Ground-state bootstrap of coupled anharmonic modes

On the whole of ℝ², with ħ = 1, H = ½(p_x² + p_y²) + V and
  V = −0.5x² + x⁴ + y² + 0.5y⁴ − x + 0.5x²y + 0.1x²y².
Bound the ground energy E₀ on both sides.

Bounds, including derived ones, are rounded outwards (lower ones down, upper ones up). Widths, growth factors and percentages come from the printed numbers, and keep two significant digits.

The partial derivatives of V are
  V_x = 4x³ + 0.2xy² + xy − x − 1
  V_y = 0.2x²y + 2y³ + 0.5x² + 2y
Stationarity, ⟨[H, O]⟩ = 0, gives
  O = xp_x: ⟨p_x²⟩ = 4⟨x⁴⟩ + 0.2⟨x²y²⟩ + ⟨x²y⟩ − ⟨x²⟩ − ⟨x⟩
  O = yp_y: ⟨p_y²⟩ = 0.2⟨x²y²⟩ + 2⟨y⁴⟩ + 0.5⟨x²y⟩ + 2⟨y²⟩
  O = p_x: 4⟨x³⟩ + 0.2⟨xy²⟩ + ⟨xy⟩ − ⟨x⟩ − 1 = 0
  O = p_y: 0.2⟨x²y⟩ + 2⟨y³⟩ + 0.5⟨x²⟩ + 2⟨y⟩ = 0
So E₀ = ⟨ε⟩, with ε = 3x⁴ + 0.3x²y² + 1.5y⁴ + 1.25x²y − x² + 2y² − 1.5x.

Every state has ⟨O†O⟩ ≥ 0, and the ground state also has ⟨O†[H, O]⟩ ≥ 0, as O cannot lower its energy. For O = ∂_x + W, with a polynomial W, these are ⟨P⟩ ≥ 0 and ⟨N⟩ ≥ 0, where
  P = xV_x + W² − W_x, N = ½V_xx − 2WV_x + 0.5|∇W|², and likewise in the other variables.

From below:
  O = ∂_x − 0.6 + 0.8x + 0.1y + 0.8x²: P₁ = 4.64x⁴ + 0.2x²y² + 1.28x³ + 1.16x²y − 1.32x² + 0.16xy + 0.01y² − 3.56x − 0.12y − 0.44
  O = ∂_y + 1.6y + 0.3x² − 0.1y²: P₂ = 0.09x⁴ + 0.14x²y² + 2.01y⁴ + 1.46x²y − 0.32y³ + 4.56y² + 0.2y − 1.6
  ε − 0.5P₁ − 0.5P₂ = 0.635x⁴ + 0.13x²y² + 0.495y⁴ − 0.64x³ − 0.06x²y + 0.16y³ − 0.34x² − 0.08xy − 0.285y² + 0.28x − 0.04y + 1.02
This equals 0.85 + vᵀGv, where the positive pivots of G's Gaussian elimination show that it is a sum of squares:
  v = (y², xy, x², y, x, 1), G = [0.495, 0, 0.019, 0.08, −0.02, −0.162; 0, 0.092, 0, 0.02, −0.0226, −0.0212; 0.019, 0, 0.635, −0.0074, −0.32, −0.264; 0.08, 0.02, −0.0074, 0.039, −0.0188, −0.02; −0.02, −0.0226, −0.32, −0.0188, 0.188, 0.14; −0.162, −0.0212, −0.264, −0.02, 0.14, 0.17], pivots ≈ 0.50, 0.092, 0.63, 0.022, 0.0092, 0.0041
Hence E₀ ≥ 0.85.

From above:
  O = ∂_x + 2.5x: N₃ = −20x⁴ − x²y² − 5x²y + 11x² + 0.1y² + 5x + 0.5y + 2.625
  O = ∂_y + 2.1y: N₄ = −0.84x²y² − 8.4y⁴ − 2.1x²y + 0.1x² − 5.4y² + 3.205
  −ε − 0.22N₃ − 0.27N₄ − 0.27V_x − 0.05V_y = 1.4x⁴ + 0.1468x²y² + 0.768y⁴ − 1.08x³ + 0.407x²y − 0.054xy² − 0.1y³ − 1.472x² − 0.27xy − 0.564y² + 0.67x − 0.21y − 1.17285
This equals −1.84 + vᵀGv:
  v = (y², x², y, x, 1), G = [0.768, 0.0734, −0.05, −0.027, −0.34; 0.0734, 1.4, 0.2035, −0.54, −0.86; −0.05, 0.2035, 0.116, −0.135, −0.105; −0.027, −0.54, −0.135, 0.248, 0.335; −0.34, −0.86, −0.105, 0.335, 0.66715], pivots ≈ 0.77, 1.4, 0.082, 7.3×10⁻⁴, 0.022
Hence E₀ ≤ 1.84.

Give weight 1 to x and y and weight 2 to each momentum. Both conditions, for all O up to a total weight, and stationarity, for products of two such O, form a semidefinite program in the moments. Its least and greatest ⟨H⟩ bound E₀, and its duals are checked exactly. The width between the bounds is relative to the zero-point energy, E₀ − min V ≈ 1.89.

constraints | free moments | lower | upper | width | seconds
⟨V⟩ with position moments only | 14 | −0.7357 | none | — | 0.02
weight 2, without ⟨O†[H, O]⟩ ≥ 0 | 11 | 0.90 | none | — | 0.03
weight 2 (8 operators) | 17 | 0.90 | 1.72 | 0.43 | 0.02
weight 3 (16 operators) | 35 | 1.1423 | 1.180 | 0.020 | 0.06
weight 4 (30 operators) | 52 | 1.149695 | 1.1508 | 5.8×10⁻⁴ | 0.3
weight 5 (50 operators) | 85 | 1.14974423 | 1.1497458 | 8.3×10⁻⁷ | 2
weight 6 (80 operators) | 115 | 1.14974436 | 1.14974438 | 1.1×10⁻⁸ | 9

Trial states give E₀ ≤ 1.1530 (Hartree product) and E₀ ≤ 1.14974437 (44 oscillator states a variable). The bootstrap's upper bound passes the first at weight 4.

With constraints left out at weight 4, each bound's distance from the opposite end of the best interval, [1.14974436, 1.14974437], grows by the factor in brackets:

restriction | lower | upper
momenta appear in no product | 1.134 (×320) | 1.69 (×510)
no O above weight 2 mixes variables | 1.14937 (×7.6) | 1.1548 (×4.8)
⟨O†O⟩ only to weight 3 | 1.1474 (×47) | 1.162 (×12)
no O of weight 4 acts on x | 1.1428 (×140) | 1.175 (×24)
no O of weight 4 acts on y | 1.14934 (×8.2) | 1.1586 (×8.4)

The same constraints bound other means. The further columns are uncertified.

mean of | certified at weight 4 | a loose optimum at weight 2, without ⟨O†[H, O]⟩ ≥ 0 | Hartree product state
x | [0.3942, 0.3960] | 0.23 | 0.39
y | [−0.06058, −0.06043] | −0.061 | −0.061
x² | [0.43708, 0.43788] | 0.48 | 0.44
y² | [0.26868, 0.26878] | 0.31 | 0.27
xy | [−0.03561, −0.03552] | −0.035 | −0.024
x⁴ | [0.4492, 0.4505] | 0.33 | 0.44
p_x² | [0.9494, 0.9524] | 0.58 | 0.95

The covariance of x and y is in [−0.01179, −0.01153], so they are anticorrelated. A Gaussian with variances 0.26 and 0.26, centred at (0.38, −0.05), gives E₀ ≤ 1.1947, above the best upper bound by 2.4% of the zero-point energy. The harmonic approximation min V + ½Σω, with min V ≈ −0.7357 and ω ≈ 1.451, 2.502, gives 1.2408, which is provably too high.